Lowest energy at 10 flux quanta per cell in a square lattice with plane group p4

A spinless charge in the infinite plane has H = (−i∇ − A)² + V, with

V = −0.1 C₁ − 0.2 C₂
C₁ = cos(2x + y) + cos(x − 2y)
C₂ = cos(2x − y) + cos(x + 2y)

Lengths are in units of a/2π and energies of (2πħ/a)²/2m, for a square of side a. Reciprocal vectors G = (h, j) have integer entries, and |G|² = h² + j². The field B = curl A is uniform, and B times the cell's area is 2π × 10. Bound the bottom E₀ of the spectrum.

Bounds are rounded outwards (lower ones down, upper ones up) unless marked ≈, and the factors exp(−X/2) and √(1 − exp(−X)) below are rounded up. Percentages come from the printed numbers.

The cell's area is 4π², so B ≈ 1.5915494, and without V the Landau levels are (2n + 1)B. Term by term, V ≥ v = −(0.1×2 + 0.2×2) = −0.6. Hence E₀ ≥ B + v ≥ 0.991. By the diamagnetic inequality, E₀ is also at least its value with no field, which plane waves put above −0.011. To mix the two, let K = (−i∇ − A)² ≥ B and write H = 0.9K + (0.1K + V). The bracket is at least the bottom of −0.1∇² + V, which plane waves put above −0.128. So E₀ ≥ 0.9B − 0.128 ≥ 1.304, better than either.

Let P project on the lowest Landau level. It turns a wave exp(iG·r) into exp(−X/2) times a unitary, with X = |G|²/2B. These are the waves of V and V²:

wave | G² | sum of coefficients' sizes ≤ | X | exp(−X/2) ≤
C₁ | 5 | 2 | 1.571 | 0.456
C₂ | 5 | 2 | 1.571 | 0.456
C₃ = cos x cos y | 2 | 1 | 0.628 | 0.731
C₄ = cos 2x + cos 2y | 4 | 2 | 1.257 | 0.534
C₅ = cos(3x + y) + cos(x − 3y) | 10 | 2 | 3.142 | 0.208
C₆ = cos(3x − y) + cos(x + 3y) | 10 | 2 | 3.142 | 0.208
C₇ = cos 4x + cos 4y | 16 | 2 | 5.0265 | 0.082
C₈ = cos 3x cos 3y | 18 | 1 | 5.65 | 0.060
C₉ = cos(4x + 2y) + cos(2x − 4y) | 20 | 2 | 6.28 | 0.044
C₁₀ = cos(4x − 2y) + cos(2x + 4y) | 20 | 2 | 6.28 | 0.044

So ‖PVP‖ ≤ 0.2×0.456 + 0.4×0.456 = 0.2736. Each wave leaks out of the level with amplitude √(1 − exp(−X)), so the squared coupling to higher levels is at most (0.2×0.891 + 0.4×0.891)² ≤ 0.286. It's also at most ‖PV²P‖, and
V² = 0.05 + 0.04 C₃ + 0.02 C₄ + 0.04 C₅ + 0.01 C₆ + 0.02 C₇ + 0.04 C₈ + 0.005 C₉ + 0.02 C₁₀
makes that at most 0.05 + 0.04×0.731 + 0.04×0.534 + 0.08×0.208 + 0.02×0.208 + 0.04×0.082 + 0.04×0.06 + 0.01×0.044 + 0.04×0.044 ≤ 0.130. The two blocks of H are at least B − 0.2736 ≥ 1.3179 and 3B + v ≥ 4.1746. The 2×2 matrix with that diagonal and squared coupling 0.13 gives E₀ ≥ 1.273, which is no improvement. From above, the level's Gaussian state damps each wave by exp(−X). Centred at (0, 0)π, where C₁ ≈ 2.00 and C₂ ≈ 2.00, it gives E₀ ≤ 1.467.

The unitaries for (1, 0) and (0, 1) commute up to exp(±2πi × 1/10), so they reduce to 10×10 clock and shift matrices, times phases exp(iθ₁) and exp(iθ₂). Now let P keep N levels. At each θ, Ritz's method gives an upper bound. Any E < (2N + 1)B + v is a lower one if no eigenvalue falls below it on subtracting [PV²P − (PVP)²]/[(2N + 1)B + v − E] (Schur). The best state's energy is stationary in θ, so a grid of half-spacing δ misses it by at most ½Σ|V(G)|(|h| + |j|)²δ² ≈ 2.70δ², an allowance that the lower bounds include.

N | (2N + 1)B + v | E₀ ≥ | E₀ ≤ | width/(B − E₀) | allowance for θ | time
1 | 4.17 | 1.433 | 1.452 | 13% | 9.1×10⁻⁵ | 0.5 s
2 | 7.36 | 1.4414 | 1.4474 | 4.0% | 9.1×10⁻⁵ | 0.7 s
4 | 13.72 | 1.44249 | 1.44286 | 0.25% | 1.0×10⁻⁵ | 1.7 s
8 | 26.46 | 1.442524 | 1.442536 | 0.0081% | 1.0×10⁻⁵ | 5.2 s

So 1.442524 ≤ E₀ ≤ 1.442536, and the lattice lowers the energy by between 0.149013 and 0.149026. The lowest level's upper bound alone finds 94% of the proved 0.149013. At other fields:

flux quanta | B | E₀ | B − E₀
0 | 0 | [−0.011, −0.010] | [0.010, 0.011]
5 | 0.7958 | [0.701, 0.702] | [0.093, 0.095]
10 | 1.5915494 | [1.442524, 1.442536] | [0.149013, 0.149026]
20 | 3.1831 | [2.901, 2.902] | [0.281, 0.283]